Raising a lower bound with batches of operators: 7 electrons in 6 orbitals of CH₂=CH···H···NH₂ with H1 1.48 Å from C2 and 1.13 Å from N

The reacting complex CH₂=CH···H···NH₂, with H1 1.48 Å from C2 and 1.13 Å from N, in a straight line. Bond lengths in Å: C2–C3 1.32. We keep 7 electrons in 6 delocalized ROHF/cc-pVDZ orbitals of the doublet, named by their main parts, and freeze the other 18. Filled in the mean field: 1 = σ(H1–N) + sp(N), 2 = σ(H1–N) − sp(N), 3 = π(C2–C3). Half filled: 4 = sp(C2) − sp(N). Empty: 5 = π*(C2–C3), 6 = σ*(H1–N).

Let a_p and b_p remove an up and a down electron from orbital p, and E_pq = a_p†a_q + b_p†b_q. Then H = Σ h_pq E_pq + ½ Σ (pq|rs) (E_pq E_rs − δ_qr E_ps) is defined by these rounded integrals, with h_pq = h_qp and (pq|rs) = (qp|rs) = (rs|pq). Any others are set to zero. That can drop small repulsion integrals, apart from their mean field, which we add to h. With that and the rounding, this H is only a model of the active space. Energies are in millihartree.
h11 = −3192, h22 = −2649, h33 = −2036, h44 = −2413, h55 = −1753, h66 = −2184, h12 = 9, h13 = −3, h14 = 116, h15 = 6, h16 = 87, h23 = 117, h24 = 1, h25 = −21, h26 = −63, h34 = 12, h35 = −228, h36 = 13, h45 = 7, h46 = −168
(11|11) = 674, (11|22) = 504, (11|33) = 236, (11|44) = 388, (11|55) = 232, (11|66) = 617, (22|22) = 598, (22|33) = 203, (22|44) = 307, (22|55) = 192, (22|66) = 460, (33|33) = 435, (33|44) = 364, (33|55) = 454, (33|66) = 274, (44|44) = 513, (44|55) = 393, (44|66) = 439, (55|55) = 503, (55|66) = 281, (66|66) = 642
(12|12) = 63, (14|14) = 67, (16|16) = 130, (23|23) = 26, (24|24) = 34, (25|25) = 6, (26|26) = 36, (34|34) = 16, (35|35) = 130, (36|36) = 5, (45|45) = 22, (46|46) = 82, (56|56) = 6
(11|14) = −94, (11|16) = −8, (11|23) = −53, (11|24) = −22, (11|26) = 48, (11|35) = 43, (11|36) = −10, (11|46) = 88, (22|12) = −65, (22|13) = 15, (22|14) = −77, (22|16) = −70, (22|23) = −81, (22|24) = −63, (22|25) = −7, (22|26) = −11, (22|34) = 13, (22|35) = 29, (22|46) = 91, (33|12) = 18, (33|13) = −5, (33|14) = 46, (33|16) = 10, (33|23) = 45, (33|24) = 38, (33|25) = 5, (33|34) = −8, (33|46) = −67, (44|12) = 37, (44|13) = −8, (44|14) = 50, (44|16) = 11, (44|23) = 14, (44|24) = 46, (44|25) = 19, (44|26) = 8, (44|34) = −9, (44|35) = 92, (44|46) = −67, (55|12) = 25, (55|13) = −6, (55|14) = 57, (55|16) = 13, (55|23) = 52, (55|24) = 47, (55|25) = 6, (55|34) = −9, (55|46) = −83, (66|12) = 36, (66|13) = −5, (66|14) = −45, (66|16) = 40, (66|23) = −35, (66|24) = −5, (66|25) = 8, (66|26) = 44, (66|35) = 63, (66|36) = −8, (66|46) = 53
(12|13) = −11, (12|14) = 16, (12|16) = 48, (12|23) = 19, (12|24) = 10, (12|25) = 6, (12|35) = 9, (12|46) = −15, (13|16) = −10, (14|16) = 45, (14|23) = 25, (14|24) = 35, (14|25) = 7, (14|34) = −7, (14|35) = 18, (14|46) = −59, (15|34) = 5, (15|45) = 6, (16|23) = 18, (16|24) = 24, (16|25) = 5, (16|26) = 36, (16|36) = −6, (16|46) = −28, (23|24) = 22, (23|46) = −32, (24|25) = 7, (24|26) = 17, (24|35) = 15, (24|36) = −5, (24|46) = −39, (25|35) = 24, (25|46) = −10, (26|36) = −6, (34|36) = −6, (34|45) = 16, (34|46) = 7, (34|56) = −7, (35|46) = −29, (36|45) = −8, (36|56) = 5, (45|56) = −10

E₀ is the lowest energy of this finite-basis H for 7 electrons with total spin 1/2. ⟨H⟩ is linear in the moments γ_pq = ⟨E_pq⟩ and Γ(pq|rs) = ⟨E_pq E_rs⟩ − δ_qr γ_ps, the spin-free one- and two-electron reduced density matrices (RDMs). As H is real, we can take the state to be real, with γ_pq = γ_qp and Γ(pq|rs) = Γ(rs|pq) = Γ(qp|sr). Minimizing ⟨H⟩ over all values of the moments that meet a chosen set of necessary conditions is a semidefinite program, and gives a lower bound (the variational 2-RDM method, or bootstrap).

Our operators are the excitations E_pq, the triplet excitations M_pq = √6 b_p†a_q, the singlet pairs S_pq = b_q a_p + b_p a_q, the triplet pairs T_pq = √6 a_q a_p, the hole pairs S† and T†, and c_p = √2 a_p and c†. The square roots only clear fractions. Averaging a state over all directions of its spin leaves γ and Γ unchanged, so we always do so, for trial states too. Then γ and Γ determine the averages of our operators' products.

The N-representability conditions that we impose are:
- Sum rules, two for the number of electrons and one for the total spin: Σ γ_pp = 7, Σ_r Γ(pq|rr) = 6γ_pq and Σ Γ(pq|qp) = −12.
- Box bounds: 0 ≤ γ_pp ≤ 2, 0 ≤ Γ(pp|qq) ≤ 4, and any other γ is within ±1 and Γ within ±2.
- ⟨A†A⟩ ≥ 0 for each single operator A above.
- The square O†O has ⟨O†O⟩ ≥ 0 for every real combination O of the operators in a chosen basis, so that their moment matrix ⟨A†B⟩ is positive semidefinite. It has a block for each type of operator, and the constant 1 counts as type E. Complete blocks give the P (S, T), Q (S†, T†) and G (E, M) conditions.

This H is small enough to diagonalize, so we do that first. To make a trial state, we take the main kets of the exact lowest state, and optimize and round their amplitudes. This trial state, which we don't normalize, gives an upper bound. In its kets, pq creates the singlet pair a_p†b_q† + a_q†b_p†, pp creates a_p†b_p†, and a lone p creates a_p†.
ψ = 200|11 22 33 4⟩ − 38|11 22 55 4⟩ + 14|11 22 45 3⟩ − 13|22 33 66 4⟩ − 12|22 33 46 1⟩ − 11|11 33 44 2⟩ − 11|11 33 46 2⟩ + 7|11 22 35 4⟩ + 6|11 23 55 4⟩ − 6|16 22 33 4⟩ + 6|22 33 44 6⟩ − 5|11 26 33 4⟩ + 5|12 33 66 4⟩ − 5|22 33 44 1⟩ − 4|11 33 66 4⟩ + 4|16 33 44 2⟩ + 3|11 33 44 6⟩ + 3|11 35 44 2⟩ − 3|22 33 66 1⟩ + 2|11 22 33 6⟩ + 2|11 22 35 6⟩ + 2|11 46 55 2⟩ + 2|22 35 44 1⟩ + 2|22 46 55 1⟩ + 2|22 55 66 4⟩ + |11 22 46 3⟩ − |11 22 56 3⟩ + |11 25 33 6⟩ − |12 55 66 4⟩ + |16 22 55 4⟩ − |22 45 66 3⟩
Its energy is U ≈ −10916.748, and its correlation energy, counted from its first ket, is 52. The orbitals hold 1.98, 1.99, 1.92, 1.01, 0.08 and 0.02 electrons. By the gap we mean U minus the lower bound, and by a gain or loss a rise or fall of the lower bound. We also solve with complete blocks beforehand, and use that bound and E₀ to judge our progress and decide when to stop.

We start from the 100 operators that come nearest to annihilating ψ, and add 8 by a quick search that, after each solve, takes the candidate with the highest estimated gain per operator. That gives this basis:
Block E: all but the constant, E11, E22, E33, E41, E43, E51, E52, E62 and E63
Block M: all but M41, M42, M43, M44, M51, M52, M53, M54, M61, M63 and M64
Block S: all but S11, S12, S13, S14, S22, S23, S24, S33 and S34
Block S†: all but S55†, S56† and S66†
Block T: all but T12, T13, T14, T23, T24 and T34
Block T†: all but T45†, T46† and T56†
Block c: c5, c6
Block c†: c1†, c2†, c3†
The bound is then −11123.4.

For a large molecule, one solve for each operator is too slow, so here we add batches of up to 7. A candidate is an operator or small group that would give its block a negative eigenvalue at the minimizer, and its square is that of the lowest eigenvector. In each round we shortlist up to 80 candidates, by cheap estimates that use ψ. Choices are made before rounding, and ties or very near ties are broken arbitrarily. Gains, losses and computed bounds follow from the rounded gaps, so a very small gain or loss shows as zero. Moments, matrix entries, weights and other diagnostics are each rounded from unrounded values, so they can disagree in the last digits, or show as zero when small. Numbers are computed in floating point unless they are called proved. Proved bounds are rounded outwards, and the windows between them come from the printed numbers, as do percentages. By the minimizer we mean the optimal moments, taken near their analytic centre if they aren't unique.

If a square averages to −v at the minimizer, forcing it up to zero should raise the bound by about kv²/2, where k is its stiffness. A new operator often gains more than that, since it allows other squares too. One extra solve gives the stiffness of every square: 1/k = gᵀ(∇²Φ)⁻¹g, where g is the gradient of that average with respect to the independent moments, and Φ = −μ Σ log det is the interior-point solver's barrier, summed over the blocks and scalar inequalities, at the central path's point with μ = gap/200.

Candidates can overlap, if they push the minimizer the same way. With C_ij = g_iᵀ(∇²Φ)⁻¹g_j, the overlap of two is C_ij/√(C_ii C_jj), and a batch's joint estimate is the maximum of w·v − wᵀCw/2 over weights w ≥ 0. We fill batches in several ways: by violation per operator, by estimate per operator, by whatever adds most to the joint estimate per operator, and by estimate within each of the two most promising blocks, if that gives a full batch that is new. To offset the factors √6, we divide the violations in blocks M, T and T† by 3 before comparing them. We then solve again for each batch and keep the best. The gains of single candidates and pairs are shown only for comparison, and the pairs are mostly those with the lowest and highest overlaps.

The dual solution is a certificate: it writes ⟨H⟩ as the bound plus nonnegative terms, such as weighted squares. A term's slack is its value in ψ, so the slacks add up to the gap and show where the bound, or ψ, falls short. In a tight certificate, an operator's square can therefore have a large weight only if the operator nearly annihilates ψ. A certificate's split into squares isn't unique, so squares that we quote in different places can come from different splits.

Round 1. The gap is 206.7.
Slack in each block or other part of the certificate, leaving out any that rounds to zero: box bounds 22, E 126, M 18, S 1, S† 34, T 3, T† 3.
Terms with most slack, taking at most one from each block: the square of E16 + 0.51 E61 + 0.47 E14 − 0.42 E66 + … with weight 112 has 54; the square of S45† + 0.88 S34† + 0.45 S12† + 0.3 S25† + … with weight 17 has 13; the square of M26 − 0.72 M24 − 0.69 M66 + 0.41 M16 + … with weight 16 has 13.
The off-diagonal moments that lower the minimizer's energy most, relative to ψ, are Γ(16|22) = 0.69 (0.00 in ψ; coefficient −140 in ⟨H⟩, counting every term with this moment), Γ(33|46) = 0.70 (0.04 in ψ; coefficient −134 in ⟨H⟩) and γ46 = 0.27 (0.02 in ψ; coefficient −336 in ⟨H⟩).
The candidates in any of the batches:
add | lowest eigenvector of the enlarged matrix | eigenvalue −v | eigenvector's square in ψ | k | kv²/2 | gain
E22 | 0.5 E22 − 0.4 E44 − 0.4 E35 − 0.3 E16 + … | −1.0 | 0.59 | 38 | 19 | 48.8
E41 | 0.7 E46 − 0.6 E41 + 0.1 E64 − 0.1 E42 + … | −0.60 | 0.33 | 130 | 23 | 37.4
E52 | 0.8 E25 + 0.6 E52 + 0.08 E32 + 0.05 E23 + … | −1.5 | 0.71 | 34 | 38 | 14.9
E62 | 0.5 E16 + 0.5 E26 + 0.4 E12 + 0.3 E62 + … | −0.18 | 0.34 | 390 | 6.3 | 12.8
E63 | 0.8 E36 + 0.6 E63 + 0.2 E13 − 0.04 E65 + … | −1.5 | 0.68 | 30 | 34 | 11.5
M42 | 0.6 M42 − 0.5 M36 + 0.4 M12 − 0.3 M26 + … | −0.45 | 1.1 | 26 | 2.6 | 5.3
M44 | 0.6 M44 + 0.6 M16 + 0.4 M66 + 0.2 M14 + … | −0.70 | 1.0 | 36 | 8.8 | 11.2
M52 | 0.8 M25 − 0.6 M52 − 0.1 M32 + 0.06 M23 + … | −4.5 | 2.1 | 4.3 | 44 | 11.8
M54 | 0.8 M56 + 0.3 M15 − 0.2 M54 − 0.2 M26 + … | −0.16 | 0.20 | 87 | 1.1 | 3.2
M61 | 0.6 M16 + 0.5 M66 − 0.4 M61 + 0.3 M26 + … | −0.69 | 0.80 | 92 | 22 | 24.0
M63 | 0.8 M36 − 0.6 M63 − 0.2 M13 + 0.06 M24 + … | −4.5 | 2.0 | 3.4 | 34 | 12.1
M64 | 0.6 M46 + 0.5 M66 − 0.4 M14 − 0.4 M64 + … | −0.49 | 0.40 | 43 | 5.2 | 8.4
S22 | 0.8 S55 + 0.6 S22 + 0.2 S66 + 0.1 S44 + … | −2.9 | 1.6 | 10 | 42 | 13.5
S33 | 0.7 S66 + 0.6 S33 + 0.3 S55 + 0.1 S44 + … | −3.1 | 1.2 | 8.0 | 38 | 27.1
S55† | 0.7 S22† + 0.6 S55† + 0.3 S33† + 0.1 S44† + … | −3.2 | 1.1 | 11 | 56 | 45.4
S66† | 0.7 S33† + 0.6 S66† + 0.2 S11† + 0.2 S22† + … | −3.0 | 1.3 | 9.0 | 41 | 81.0
Some pairs of them:
one | other | overlap | gain from both
E63 | M63 | 0.99 | 13.7
M42 | M54 | 0.12 | 7.3
M61 | M64 | −0.03 | 29.4
M63 | S66† | 0.97 | 81.4
The batches:
filled by | candidates | sum of estimates | joint estimate | gain
most violated | S55†; S33; S66†; S22; E52; E63; M63 | 283 | 99 | 125.1
highest estimates | S55†; M52; S22; S66†; E52; S33; M63 | 293 | 99 | 124.7
best joint estimate | S55†; S66†; E41; E22; E62; M61; M64 | 172.5 | 136 | 158.4
block M only | M52; M63; M61; M44; M64; M42; M54 | 117.7 | 102 | 65.3
We keep E22, E41, E62, M61, M64, S55† and S66†. To see why E44 and E22 go together, note that E44|11 22 33 4⟩ = 0.5 E22|11 22 33 4⟩. So this ket of ψ is annihilated by E44 − 0.5 E22. Its square averages to 0.014 in ψ, against 1.0 for E44 alone.

Round 2. The gap is 48.3.
The candidates in any of the batches:
add | eigenvector | −v | in ψ | k | kv²/2 | gain
1 | 0.5 E66 − 0.4 E55 + 0.3 E46 − 0.6 + … | −0.035 | 0.029 | 10000 | 6.1 | 12.0
E11 | 0.5 E46 − 0.3 E36 − 0.3 E14 − 0.3 E11 + … | −0.011 | 0.037 | 2000 | 0.1 | 0.6
E33 | 0.6 E55 + 0.4 E33 − 0.4 E66 − 0.4 E22 + … | −0.16 | 0.015 | 790 | 10 | 21.5
E43 | 0.7 E45 − 0.4 E25 + 0.3 E26 + 0.3 E43 + … | −0.10 | 0.060 | 250 | 1.3 | 3.0
E51 | E36 + 0.1 E51 − 0.07 E24 − 0.06 E54 + … | −0.037 | 0.047 | 31 | <0.1 | 0.0
E52 | 0.8 E36 − 0.3 E16 − 0.2 E35 − 0.1 E52 + … | −0.031 | 0.042 | 23 | <0.1 | 0.8
E63 | 0.7 E15 − 0.6 E25 − 0.2 E45 + 0.2 E63 + … | −0.061 | 0.068 | 10 | <0.1 | 0.2
M44 | 0.6 M16 − 0.4 M36 + 0.4 M33 + 0.2 M44 + … | −0.071 | 0.080 | 210 | 0.5 | 1.5
M53 | 0.7 M35 + 0.5 M16 − 0.3 M46 − 0.3 M53 + … | −0.23 | 0.17 | 1.8 | <0.1 | 1.0
M54 | 0.8 M36 − 0.4 M56 + 0.2 M26 + 0.09 M54 + … | −0.021 | 0.035 | 960 | 0.2 | 0.7
S11 | 0.9 S66 + 0.4 S44 + 0.2 S55 + 0.1 S11 + … | −0.044 | 0.030 | 260 | 0.3 | 0.4
S12 | 0.8 S66 + 0.5 S44 + 0.4 S55 + 0.08 S12 + … | −0.010 | 0.041 | 230 | <0.1 | 0.0
S14 | 0.7 S66 + 0.4 S55 + 0.4 S44 − 0.08 S14 + … | −0.0030 | 0.043 | 260 | <0.1 | 0.0
S22 | 0.7 S66 + 0.5 S55 + 0.4 S44 + 0.05 S22 + … | −0.0078 | 0.058 | 220 | <0.1 | 0.0
S23 | 0.7 S55 + 0.4 S66 − 0.4 S56 + 0.1 S23 + … | −0.0089 | 0.085 | 100 | <0.1 | 0.0
S33 | S55 + 0.3 S33 + 0.07 S44 + 0.07 S66 + … | −0.25 | 0.028 | 190 | 5.9 | 6.5
S34 | 0.8 S45 − 0.5 S56 + 0.3 S34 + 0.2 S46 + … | −0.057 | 0.056 | 200 | 0.3 | 0.5
S56† | 0.6 S23† − 0.5 S13† + 0.4 S34† − 0.2 S56† + … | −0.056 | 0.081 | 12 | <0.1 | 0.4
T46† | 0.5 T14† + 0.5 T12† − 0.4 T34† − 0.2 T46† + … | −0.040 | 0.054 | 380 | 0.3 | 0.7
Some pairs of them:
one | other | overlap | gain from both
E51 | S11 | 0.03 | 0.4
E63 | M53 | 0.97 | 1.1
E63 | S56† | 0.97 | 0.8
S33 | S34 | −0.23 | 8.6
The batches:
filled by | candidates | sum of estimates | joint estimate | gain
most violated | S33; E33; E43; M53; E63; S34; S56† | 17.5 | 14 | 26.4
highest estimates | E33; 1; S33; E43; M44; S34; T46† | 24.4 | 14 | 32.4
best joint estimate | E33; S33; S34; S11; E43; M44; M54 | 18.5 | 15 | 28.0
block E only | E33; 1; E43; E11; E51; E63; E52 | 17.5 | 11 | 30.6
block S only | S33; S34; S11; S12; S22; S23; S14 | 6.5 | 7.4 | 11.7
We keep the constant, E33, E43, M44, S33, S34 and T46†. The sum E33 + E55 counts the electrons in π(C2–C3) and π*(C2–C3) together, and that number fluctuates much less than its parts: its variance is 0.0018 in ψ, against 0.14 for E33 alone. The new certificate has E33 in the square of E55 + 0.92 E33 + 0.14 E32 − 3.12 + …, with weight 351, and its cross terms with E33 supply 93 of the coefficient 234 of γ23 in ⟨H⟩.

Round 3. The gap is 15.89.
Terms with most slack: the square of E35 − 0.84 E46 + 0.77 E44 − 1.79 + … with weight 68 has 1.9; the square of M66 + 0.65 M26 + 0.54 M16 − 0.5 M14 + … with weight 38 has 1.6.
Off the diagonal, the energy is lowered most by Γ(33|46) = 0.10 (0.04 in ψ; coefficient −134 in ⟨H⟩), Γ(35|35) = −0.40 (−0.36 in ψ; coefficient 130 in ⟨H⟩) and γ46 = 0.035 (0.019 in ψ; coefficient −336 in ⟨H⟩).
The candidates in any of the batches:
add | eigenvector | −v | in ψ | k | kv²/2 | gain
E51 | 0.9 E36 + 0.2 E34 + 0.2 E45 + 0.1 E51 + … | −0.020 | 0.037 | 130 | 0.03 | 0.12
E52 | 0.7 E36 − 0.5 E35 − 0.4 E16 − 0.1 E52 + … | −0.031 | 0.034 | 52 | 0.02 | 2.23
E63 | 0.7 E15 − 0.6 E25 − 0.3 E45 + 0.1 E63 + … | −0.044 | 0.053 | 23 | 0.02 | 0.40
M41 | 0.6 M16 − 0.4 M46 − 0.3 M21 − 0.07 M41 + … | −0.011 | 0.020 | 2500 | 0.15 | 0.71
M42 | 0.5 M26 − 0.3 M23 + 0.3 M15 − 0.04 M42 + … | −0.0033 | 0.025 | 1800 | 0.01 | 0.09
M51 | 0.9 M26 − 0.2 M55 + 0.2 M46 − 0.03 M51 + … | −0.0051 | 0.014 | 1900 | 0.02 | 0.10
M52 | 0.6 M46 − 0.5 M16 + 0.4 M26 + 0.04 M52 + … | −0.0066 | 0.031 | 540 | 0.01 | 0.05
M53 | 0.7 M35 + 0.4 M16 − 0.4 M26 − 0.2 M53 + … | −0.20 | 0.088 | 3.8 | 0.08 | 2.05
M54 | 0.7 M26 − 0.5 M56 − 0.3 M15 + 0.08 M54 + … | −0.013 | 0.032 | 1000 | 0.08 | 0.23
M63 | 0.6 M25 − 0.5 M15 + 0.5 M16 + 0.05 M63 + … | −0.014 | 0.021 | 220 | 0.02 | 0.22
S11 | 0.8 S66 + 0.5 S44 − 0.3 S46 + 0.06 S11 + … | −0.011 | 0.0076 | 1600 | 0.10 | 0.24
S12 | 0.9 S56 + 0.3 S66 − 0.2 S55 + 0.05 S12 + … | −0.0047 | 0.019 | 1700 | 0.02 | 0.08
S13 | 0.9 S56 + 0.3 S45 − 0.3 S66 + 0.1 S13 + … | −0.020 | 0.037 | 150 | 0.03 | 0.13
S14 | 0.8 S55 − 0.4 S46 − 0.2 S16 + 0.1 S14 + … | −0.0090 | 0.014 | 1500 | 0.06 | 0.18
S22 | 0.7 S56 − 0.4 S55 − 0.4 S66 − 0.03 S22 + … | −0.0033 | 0.015 | 3100 | 0.02 | 0.06
S23 | 0.8 S55 − 0.6 S56 + 0.2 S33 + 0.2 S23 + … | −0.045 | 0.029 | 57 | 0.06 | 0.71
S24 | 0.9 S56 − 0.3 S45 − 0.2 S34 − 0.1 S24 + … | −0.010 | 0.026 | 1400 | 0.07 | 0.21
S56† | 0.6 S23† − 0.5 S13† + 0.4 S34† − 0.2 S56† + … | −0.049 | 0.055 | 24 | 0.03 | 0.59
Some pairs of them:
one | other | overlap | gain from both
E63 | M53 | 0.99 | 2.20
E63 | S56† | 0.99 | 0.94
M41 | S24 | −0.10 | 0.93
M52 | S12 | 0.23 | 0.10
The batches:
filled by | candidates | sum of estimates | joint estimate | gain
most violated | M53; S56†; S23; E63; E52; S13; E51 | 0.27 | 0.08 | 4.79
highest estimates | M41; S11; M54; M53; S24; S14; S23 | 0.60 | 0.45 | 3.73
best joint estimate | M41; S24; S14; S11; M53; M54; M51 | 0.56 | 0.45 | 3.29
block M only | M41; M54; M53; M51; M63; M52; M42 | 0.37 | 0.30 | 4.35
block S only | S11; S24; S14; S23; S13; S12; S22 | 0.36 | 0.25 | 2.09
We keep E51, E52, E63, M53, S13, S23 and S56†.

Round 4. The gap is 11.10.
Terms with most slack: the square of M66 + 0.62 M26 − 0.58 M14 + 0.41 M11 + … with weight 41 has 1.4; the square of E16 + 0.95 E35 + 0.89 E34 − 0.96 + … with weight 22 has 1.4; the square of S22† − 0.69 S24† − 0.67 S14† + 0.63 S11† + … with weight 40 has 0.5.
Off the diagonal, the energy is lowered most by Γ(16|16) = −0.157 (−0.126 in ψ; coefficient 130 in ⟨H⟩), γ46 = 0.031 (0.019 in ψ; coefficient −336 in ⟨H⟩), Γ(35|35) = −0.391 (−0.361 in ψ; coefficient 130 in ⟨H⟩) and Γ(33|46) = 0.061 (0.039 in ψ; coefficient −134 in ⟨H⟩).
The candidates in any of the batches:
add | eigenvector | −v | in ψ | k | kv²/2 | gain
M41 | 0.6 M16 − 0.4 M46 + 0.3 M35 − 0.07 M41 + … | −0.0092 | 0.012 | 3500 | 0.15 | 0.72
M42 | 0.6 M26 + 0.5 M35 − 0.4 M46 − 0.04 M42 + … | −0.0025 | 0.013 | 2600 | 0.01 | 0.09
M43 | 0.6 M55 + 0.4 M33 − 0.3 M24 + 0.024 M43 + … | −0.0011 | 0.021 | 1300 | <0.01 | 0.02
M51 | 0.7 M26 + 0.4 M16 + 0.3 M66 − 0.005 M51 + … | −0.00013 | 0.0079 | 6900 | <0.01 | 0.01
M52 | 0.9 M35 + 0.2 M25 − 0.2 M53 − 0.04 M52 + … | −0.010 | 0.011 | 4300 | 0.22 | 0.35
M54 | 0.6 M26 + 0.6 M66 + 0.3 M33 + 0.013 M54 + … | −0.00026 | 0.013 | 4800 | <0.01 | 0.01
M63 | 0.6 M16 + 0.5 M26 − 0.3 M35 + 0.016 M63 + … | −0.0013 | 0.0079 | 7700 | 0.01 | 0.06
S11 | 0.8 S66 + 0.5 S44 − 0.3 S46 + 0.06 S11 + … | −0.010 | 0.0085 | 2200 | 0.11 | 0.21
S12 | 0.7 S66 + 0.5 S44 − 0.4 S46 + 0.025 S12 + … | −0.0010 | 0.0093 | 2600 | <0.01 | 0.03
S14 | 0.8 S55 − 0.4 S46 − 0.2 S16 + 0.1 S14 + … | −0.0089 | 0.0094 | 1700 | 0.07 | 0.17
S22 | 0.6 S66 + 0.5 S44 − 0.5 S46 + 0.017 S22 + … | −0.00093 | 0.0092 | 5000 | <0.01 | 0.03
T45† | 0.6 T16† + 0.5 T24† − 0.4 T12† − 0.01 T45† + … | −0.00012 | 0.0037 | 2500 | <0.01 | 0.01
T56† | 0.7 T24† + 0.5 T12† − 0.3 T14† − 0.005 T56† + … | −0.00014 | 0.00041 | 28000 | <0.01 | 0.01
Some pairs of them:
one | other | overlap | gain from both
M41 | S11 | 0.01 | 0.95
M42 | M54 | −0.10 | 0.10
S11 | S12 | 0.81 | 0.25
S12 | S22 | 0.67 | 0.05
The batches:
filled by | candidates | sum of estimates | joint estimate | gain
most violated | S11; S14; M52; M41; S12; S22; M42 | 0.56 | 0.54 | 1.71
highest estimates | M52; M41; S11; S14; M42; M63; S22 | 0.57 | 0.54 | 1.71
best joint estimate | M52; M41; S11; S14; M63; T56†; T45† | 0.56 | 0.54 | 1.57
block M only | M52; M41; M42; M63; M43; M54; M51 | 0.39 | 0.38 | 1.33
We keep M41, M42, M52, M63, S11, S14 and S22.

With 28 operators added, the bound is −10926.14 and the gap is 9.39. We stop here, because little is left to gain in this way.

To judge what completing one block would gain, we can add up kv²/2 over the negative eigenvectors that it would have at the last minimizer:
block | lowest eigenvalue | Σ kv²/2 | gain
E | 0 | 0 | 0.00
M | −0.0021 | 0.01 | 0.06
S | −0.0059 | 0.03 | 0.16
T | −0.0022 | <0.01 | 0.01
T† | −0.00057 | <0.01 | 0.02
Completing every block, which gives all of P, Q and G, would leave a gap of 9.17. Adding the T1 and T2 conditions as well, ⟨O†O + OO†⟩ ≥ 0 for every cubic O, would leave 1.991.

The sum-of-squares certificate for the conditions that we chose, rounded to rational numbers and verified in exact arithmetic, proves E₀ ≥ −10926.14. These are some of its main squares:
weight | operator | slack
389 | E55 + 0.95 E33 + 0.6 E44 − 3.09 + … | 0.7
185 | E16 − 0.37 E46 + 0.22 E14 + 0.2 + … | 0.4
164 | M16 + 0.42 M26 + 0.1 M44 + 0.1 M14 + … | 0.6
156 | E35 + 0.31 E44 − 0.28 E46 − 0.29 + … | 0.7
39 | M35 + 0.32 M55 + 0.21 M33 − 0.21 M53 + … | 0.5
9.2 | S55 − 0.54 S46 + 0.25 S44 + 0.21 S33 + … | 0.1
The sum E33 + E55 counts the electrons in π(C2–C3) and π*(C2–C3) together, and that number fluctuates much less than its parts: its variance is 0.0018 in ψ, against 0.15 for E55 alone.
Since E16 puts an electron into the nearly full σ(H1–N) + sp(N), it nearly annihilates ψ, and its square averages to only 0.012 there.
Since M16 puts an electron into the nearly full σ(H1–N) + sp(N), it nearly annihilates ψ, and its square averages to only 0.042 there.

With the trial state, we have proved −10926.14 ≤ E₀ ≤ −10916.74, a window of 9.40, or 18% of ψ's correlation energy. Our earlier diagonalization gave E₀ ≈ −10918.05, so the lower bound is off by 8.09 and the upper by 1.31.